Delsarte–Yudin bounds for 87 particles on the sphere S³ with the logarithmic repulsion −ln r

N = 87 classical particles lie on the unit sphere in ℝ⁴, and r is the chord between two. The energy E sums −ln r over all 3741 pairs, and E₀ is its minimum.

Bounds are rounded outwards (lower ones down, upper ones up). Gaps come from the printed bounds, and shares of the gap are rounded so that they add up.

With t = x·y = 1 − r²/2, a pair has f(t) = −½ ln(2 − 2t). The zonal polynomials of S³ are P₁ = t, P₂ = (4t² − 1)/3, P₃ = 2t³ − t, P₄ = (16t⁴ − 12t² + 1)/5, P₅ = (16t⁵ − 16t³ + 3t)/3, P₆ = (64t⁶ − 80t⁴ + 24t² − 1)/7, … By the addition theorem, each structure factor S_k = 1 + (2/87) Σ_pairs P_k(t) is a sum of squares. For h = Σ c_k P_k,
E = 3784.5 c₀ − 43.5 h(1) + Σ_pairs (f − h) + 43.5 Σ_(k≥1) c_k S_k,
so E₀ ≥ 3784.5 c₀ − 43.5 h(1) if h ≤ f and c₁, c₂, … ≥ 0.

Where should h touch f? The uniform moments are ⟨t^j⟩ = 0, 1/4, 0, 1/8, 0, 5/64, 0, 7/128, 0, … If S₁ to S_m vanished, a particle's 86 partners would have Σ t^j = 87⟨t^j⟩ − 1 = −1, 83/4, −1, 79/8, −1, 371/64, −1, 481/128, −1, … up to j = m. Rule m, the Gauss or Radau quadrature for these sums, puts w partners at each root t of a polynomial. As f's derivatives are nonnegative, its Hermite interpolant there is an h ≤ f. Each has c_k ≥ 0, and proves E₀ ≥ 43.5 Σ w f. The last column is the rule's own 1 + Σ w P_(m+1)(t), which no real configuration can make negative. All entries are calculated from the unrounded t and w.
m | polynomial | t (w) | f(t) | lower bound | S_(m+1)
1 | 86t + 1 | −0.012 (86) | −0.3524 | −1319 | −28
2 | (t + 1)(340t − 79) | −1 (17.03), 0.232 (68.97) | −0.6931, −0.2144 | −1157 | −30
3 | 328t² + 12t − 79 | −0.509 (42.42), 0.473 (43.58) | −0.5524, −0.02647 | −1069.5 | −15
4 | (t + 1)(474t² − 134t − 79) | −1 (6), −0.291 (47.3), 0.573 (32.7) | −0.6931, −0.4742, 0.07935 | −1043.7 | −16
5 | 146t³ + 12t² − 69t − 2 | −0.716 (20.85), −0.029 (42.29), 0.662 (22.86) | −0.6165, −0.3608, 0.1964 | −1027.5 | −9.7
6 | (t + 1)(1072t³ − 282t² − 402t + 47) | −1 (2.74), −0.555 (27.54), 0.112 (37.56), 0.706 (18.16) | −0.6931, −0.5673, −0.2873, 0.2658 | −1021.62 | −9.5
7 | 912t⁴ + 160t³ − 624t² − 60t + 47 | −0.819 (11.13), −0.344 (29.56), 0.247 (30.92), 0.741 (14.39) | −0.6457, −0.4945, −0.2049, 0.3290 | −1018.23 | −5.4
8 | (t + 1)(3760t⁴ − 544t³ − 2256t² + 204t + 141) | −1 (1.4), −0.707 (15.94), −0.222 (29.07), 0.317 (26.89), 0.756 (12.69) | −0.6931, −0.6139, −0.4467, −0.1563, 0.3596 | −1017.140 | −3.8
9 | 512t⁵ + 240t⁴ − 416t³ − 144t² + 60t + 9 | −0.888 (5.61), −0.575 (17.91), −0.126 (26.62), 0.357 (23.97), 0.763 (11.9) | −0.6643, −0.5736, −0.4061, −0.1257, 0.3738 | −1016.787 | 0.99
At m = 10 the rule needs w = −4.5 at t = −1. Rule 9 has S₁₁ = 8.7, S₁₂ = 1.1, S₁₃ = −4.6, S₁₄ = 1.3, S₁₅ = 0.83.

For an explicit h of degree 5, round the nodes to −0.7, −0.7, 0, 0, 0.7, 0.7 (doubled where h is tangent). Calculated unrounded and shown to 4 decimals, f's divided differences are
order 0: −0.6119, −0.6119, −0.3466, −0.3466, 0.2554, 0.2554
order 1: 0.2941, 0.379, 0.5, 0.86, 1.6667
order 2: 0.1213, 0.1728, 0.5143, 1.1524
order 3: 0.0736, 0.2439, 0.9116
order 4: 0.1216, 0.477
order 5: 0.2538
h = −0.6119 + 0.2941(t + 0.7) + 0.1213(t + 0.7)² + 0.0736(t + 0.7)²t + 0.1216(t + 0.7)²t² + 0.2538(t + 0.7)²t²(t − 0.7)
= −0.3466 + 0.5t + 0.1969t² + 0.1195t³ + 0.2993t⁴ + 0.2538t⁵
= −0.2599 + 0.6391 P₁ + 0.316 P₂ + 0.1867 P₃ + 0.0935 P₄ + 0.0476 P₅.
Here f − h = (t + 0.7)²t²(t − 0.7)² f⁽⁶⁾(ξ)/720 ≥ 0, h(1) = 1.023 and E₀ ≥ −1029.

Rule 9 violates S₁₃ ≥ 0. Linear programs go further, with h ≤ f proved in interval arithmetic.
degree | k > 9 held at S_k ≈ 0 | nearest shells t (w) with w ≥ 0.01, uncertified | lower bound | next S_k ≤ −0.002 (k ≤ 28) | seconds
13 | 13 | −0.047 (20.15), 0.372 (22.38), 0.765 (11.7) | −1016.731 | S₁₄ = −2.3 | 0.07
14 | 13, 14 | 0.017 (14.43), 0.378 (21.52), 0.765 (11.65) | −1016.723 | S₁₅ = −2.9 | 0.06
15 | 13, 14, 15 | 0.174 (11.59), 0.406 (17.23), 0.767 (11.44) | −1016.681 | S₁₆ = −0.20 | 0.07
16 | 13, 14, 15, 16 | 0.182 (11.61), 0.408 (16.94), 0.767 (11.44) | −1016.681 | S₂₀ = −1.1 | 0.08
28 | 13, 14, 15, 16, 20, 25, 26 | 0.21 (10.85), 0.412 (16.04), 0.767 (11.42) | −1016.678 | – | 0.1

The best of 1000 numerical descents has, numerically, 45 kinds of site, with t from −0.975 to 0.824. Its verified energy gives −1016.678 ≤ E₀ ≤ −1016.389. Random positions average −935.25, so the correlation energy (the amount that the upper bound saves) is 81.14. Relative to the correlation energy, the gap is 373% at degree 1, 173% at 2, 65% at 3, 34% at 4, 14% at 5, 6.4% at 6, 2.3% at 7, 0.93% at 8, 0.49% at 9, 0.42% at 13, 0.41% at 14, 0.36% at 15, 0.36% at 16 and 0.36% at 28.

Of the remaining gap of 0.289, Σ (f − h) supplies 55.3% (all shares are uncertified, and from unrounded values). Here the trial's pairs are assigned to the relaxed optimum's nearest shell in t, for the first 7 of 9:
r | partners, relaxed | partners, trial | share of gap
0.683 | 11.4 | 11.84 | 43.6%
1.084 | 16.0 | 15.63 | 3.2%
1.257 | 10.8 | 10.37 | 0.2%
1.417 | 4.05 | 7.03 | under 0.1%
1.534 | 19.9 | 16.46 | 0.1%
1.687 | 2.81 | 5.84 | under 0.1%
1.742 | 7.88 | 5.36 | under 0.1%
The S_k supply 44.7%, with 8.4% from those that the next table leaves out. Forbidding P_k at degree 28 adds the last column to the relative gap. A 0 means zero within the solvers' tolerance.
k | c_k | relaxed S_k | trial S_k | share of gap | loss
1 | 0.652 | 0 | 0 | 0% | 1400%
2 | 0.344 | 0 | 8.6×10⁻⁶ | under 0.1% | 311%
7 | 0.0274 | 0 | 0.0090 | 3.7% | 5.3%
8 | 0.0115 | 0 | 0.053 | 9.3% | 1.5%
9 | 0.00372 | 0 | 0.33 | 18.5% | 0.32%
10 | 0 | 2.6 | 3.2 | 0% | 0
11 | 0 | 5.5 | 3.7 | 0% | 0
12 | 0 | 0.24 | 0.57 | 0% | 0
13 | 0.000881 | 0 | 0.36 | 4.8% | 0.095%

No slack term can exceed the gap, so a ground state has every r ≥ 0.24 (by interval bounds on the last f − h; the trial's least is 0.593) and S₁ ≤ 0.289/(43.5c₁) ≤ 0.011, or |Σx| ≤ 0.98.